Casimir inequalities for the spin-½ Heisenberg diamond chain

Each cell n ∈ ℤ has spins aₙ, bₙ and cₙ of length ½ (ħ = 1), and

H = Σₙ [aₙ·bₙ + aₙ·cₙ + bₙ·aₙ₊₁ + cₙ·aₙ₊₁ + 2 bₙ·cₙ].

Bound the ground-state energy per cell, e, in exact rationals by adding angular momenta.

Averaged over n, let x = ⟨aₙ·bₙ + aₙ·cₙ + bₙ·aₙ₊₁ + cₙ·aₙ₊₁⟩/4 and y = ⟨bₙ·cₙ⟩, so that e = 4x + 2y. A block here is two groups of spins, with one coupling inside each and one between them. The pairs in a group of total length A add up to [A(A + 1) − Σs(s + 1)]/2, and groups of lengths A ≥ B have a scalar product in [−B(A + 1), AB]. A block's lowest level, averaged over its images under the lattice's symmetries, is a linear inequality on the means, and a linear program combines these.

Single bonds give x ≥ −3/4 and y ≥ −3/4, so e ≥ −3 − 3/2 = −9/2 = −4.5.

Blocks of three spins:
- (a₁ + b₁ + c₁)² ≥ 3/4 (spin ½ or more) puts its three pairs' sum at or above (3/4 − 3×3/4)/2, so 2x + y ≥ −3/4 (the last optimum had −9/4).
Then e = 2(2x + y) ≥ −3/2 = −1.5. An optimal point is x = 0, y = −3/4.

From above, take products of blocks in which two groups at full length are coupled to their least total spin. The projection theorem gives the moments, and a bond between blocks has their product. Periods of 1, 2 and 3 cells were searched.
- Single spins, repeated every cell: point a₁, b₁ up and c₁ down. Then x = (2×1/4 − 2×1/4)/4 = 0 and y = −1/4, so e ≤ −1/2 = −0.5.
- Pairs, repeated every cell: couple b₁ with c₁ to a singlet, so that ⟨b₁·c₁⟩ = −3/4; point a₁ up. Then x = 0 and y = −3/4, so e ≤ −3/2 = −1.5.

The bounds meet: e = −3/2 exactly, and the last trial state is a ground state. Every ground state has 2x + y = −3/4.

With coupling J on the y bonds, e = 4x + Jy. Other blocks then matter too:
- a₂·(b₁ + c₁ + b₂ + c₂) ≥ −½×(2 + 1), so x ≥ −3/8.

J | optimal x, y | e ≥
0 to 2 | −3/8, 0 | −3/2
2 to 4 | 0, −3/4 | −(3/4)J

The trial state that gave −3/2 now has energy −(3/4)J, so it is a ground state for 2 ≤ J ≤ 4.